Metropolis dynamics of binary sequences without 1010 or 1111

Each site of an infinite chain holds 0 or 1. There may be no string 1010 and no string 1111. A configuration's weight has a factor 2 for each 1. Each site flips at the rate min(1, new weight/old weight). Bound the generator's gap Δ in equilibrium.

All bounds are rounded outwards (lower ones down, upper ones up). The percentage width comes from the printed bounds.

Minus the generator is H = Σhᵢ, where hᵢ flips site i (the dot), and is a projector times the sum g of its two rates:
context | 0 → 1 | 1 → 0 | g
000·000 000·001 000·011 000·100 000·101 000·110 001·000 001·001 001·011 010·100 010·101 010·110 011·000 011·001 011·011 100·000 and 8 more | 1 | 1/2 | 3/2
Elsewhere its value is forced.
The moves connect all fillings of 4 or more sites, so only constants are invariant.

On 2 free sites (in parentheses) between fixed ones, the nonzero blocks of H are
000(00,01,10,11)000 (and 5 more with this spectrum): [[4,−2,−2,0], [−1,3,0,−2], [−1,0,3,−2], [0,−1,−1,2]]/2, eigenvalues 0, 3/2 (×2), 3
000(00,10)010 (and 22 more with this spectrum): [[2,−2], [−1,1]]/2, eigenvalues 0, 3/2
000(00,01,11)100 (and 16 more with this spectrum): [[2,−2,0], [−1,3,−2], [0,−1,1]]/2, characteristic polynomial x(4x² − 12x + 7), eigenvalues 0, (3 − √2)/2, (3 + √2)/2
000(00,01,10)110 (and 3 more with this spectrum): [[4,−2,−2], [−1,1,0], [−1,0,1]]/2, eigenvalues 0, 1/2, 5/2

On 3 free sites, the slowest blocks of H are
000(000,001,011,100,101)100 (and 8 more with this spectrum): [[4,−2,0,−2,0], [−1,5,−2,0,−2], [0,−1,1,0,0], [−1,0,0,3,−2], [0,−1,0,−1,2]]/2, characteristic polynomial x(2x − 3)(4x³ − 24x² + 39x − 13), eigenvalues 0, 0.447, 3/2, 2.11, 3.44
001(000,001,011,100,110)000 (and 2 more with this spectrum): [[4,−2,0,−2,0], [−1,3,−2,0,0], [0,−1,1,0,0], [−1,0,0,3,−2], [0,0,0,−1,1]]/2, characteristic polynomial x(4x² − 8x + 1)(4x² − 16x + 13), eigenvalues 0, (2 − √3)/2, (4 − √3)/2, (2 + √3)/2, (4 + √3)/2
010(000,001,010,110)110 (and 4 more with this spectrum): [[4,−2,−2,0], [−1,1,0,0], [−1,0,3,−2], [0,0,−1,1]]/2, characteristic polynomial x(2x − 3)(4x² − 12x + 3), eigenvalues 0, (3 − √6)/2, 3/2, (3 + √6)/2

The transfer matrix on 000, 001, 010, 011, 100, 101, 110, 111 is [[1,2,0,0,0,0,0,0], [0,0,1,2,0,0,0,0], [0,0,0,0,1,2,0,0], [0,0,0,0,0,0,1,2], [1,2,0,0,0,0,0,0], [0,0,0,2,0,0,0,0], [0,0,0,0,1,2,0,0], [0,0,0,0,0,0,1,0]]. From (x + 1)x⁴(x³ − 2x² + 2x − 8) = 0 its top eigenvalue is 2.488, with left vector (1, 2, 0.8038, 4, 1.488, 2.977, 2.900, 3.215) and right (1, 0.7442, 0.7558, 0.5479, 1, 0.4404, 0.7558, 0.3038). Unrounded, these give P(0000) = 0.036, P(0001) = 0.053, P(0010) = 0.054, P(0011) = 0.078, P(0100) = 0.029, P(0101) = 0.025, P(0110) = 0.108, P(0111) = 0.087, P(1000) = 0.053, P(1001) = 0.079, P(1011) = 0.116, P(1100) = 0.104, P(1101) = 0.091, P(1110) = 0.087.

Upper bounds. A test function Σₓe^(ikx)uₓ gives Δ ≤ f/S, its Dirichlet form over its variance, per site. Below, [w] is 1 where the string w occurs and 0 elsewhere. For u = [11] at k = π/2, f sums probability × rate × |change|² over one direction of each move that contributes: 0(1→0)1 0.1947 × 1/2 × 1; 001(1→0)0 0.04339 × 1/2 × 1; 11(1→0) 0.08677 × 1/2 × 1. S is the Fourier sum of the covariances at all distances, and both come from unrounded values. The best few distinct bounds from each length of string, with k the best multiple of π/2 or π/3 for each u:
u | mean | covariance at distance 0, 1, … | k | S | f | Δ ≤
[0] | 0.470 | 0.249, 0.000381, −0.0779 | π/2 | 0.55058 | 0.18943 | 0.345
[10] | 0.249 | 0.187, −0.0619, −0.0619 | π/2 | 0.3837 | 0.1571 | 0.410
[11] | 0.281 | 0.202, 0.00753, −0.0792 | π/2 | 0.4898 | 0.1624 | 0.332
[011] | 0.195 | 0.157, −0.0379, −0.0379 | π/2 | 0.2994 | 0.1624 | 0.543
[111] | 0.0868 | 0.0792, −0.00753, −0.00753 | π/2 | 0.1325 | 0.08677 | 0.655
[0111] | 0.0868 | 0.0792, −0.00753, −0.00753, −0.00753 | π/2 | 0.1325 | 0.08677 | 0.655
Optimizing u on 4, 5, 6, 7, 9 sites (6, 11, 20, 36, 115 parameters, 0.2 s) gives Δ ≤ 0.195, 0.174, 0.170, 0.166, 0.165 at k = 13π/24.

Lower bounds. Let εₘ be the least nonzero level of m consecutive terms with the worst fixed boundary. Terms more than 3 apart commute, so their products are ≥ 0, and ‖h‖ ≤ 3/2. Squaring the block and adding its translates, as Knabe did, then gives Δ ≥ (mεₘ − 3² × 3/2)/(m − 3), which no length below makes positive. More flexibly, a semidefinite program makes Σᵢⱼhᵢhⱼ/(m − |i − j|) − γΣhᵢ/m + Y⊗1 − 1⊗Y ≥ 0 on the block, where Y acts on the excited states of m − 1 terms, within each class of strings that they connect. Over all translates Y cancels and only distant products are missing, so H² ≥ γH and Δ ≥ γ.
m | largest matrix | εₘ ≥ | that boundary | unknowns in Y | γ | seconds
4 | 12 | 0.1134 | 001…110 | 484 | fails (≈ −0.31) | 0.3
5 | 22 | 0.1124 | 001…100 | 1715 | 0.0242 | 2
6 | 40 | 0.1485 | 001…000 | 5844 | 0.115 | 36
7 | 71 | 0.1485 | 001…010 | – | not run | 0.06
8 | 127 | 0.1383 | 001…110 | – | not run | 0.2
9 | 229 | 0.1384 | 001…100 | – | not run | 0.9

What mattered at m = 5. Each version of that inequality is limited by a worst block state (uncertified), whose products at distance 0, 1, … add up to about the best γ, in units of its energy. With Y = 0 it has 26, 25, 6, 25, 18% of its energy on successive terms (averaged over degenerate states), whereas Y forces equal shares.
version | % of its energy in the leading contexts | products by distance | γ
Y = 0 | 110·110: 26, 011·001: 15, 011·011: 15, 010·110: 10, the rest: 34 | 1.500, −0.485, 0.050, −1.778, ≈0 | none
no products beyond distance 3 | 011·011: 23, 110·110: 16, 010·110: 10, 011·001: 7, the rest: 44 | 1.500, −0.956, −0.014, −0.808 | none
full | 100·011: 19, 011·000: 10, 011·011: 9, 000·110: 8, the rest: 54 | 1.5000, −0.7635, −0.2986, −0.4823, 0.0687 | 0.0242

So 0.115 ≤ Δ ≤ 0.165, a width of 30% of the upper bound.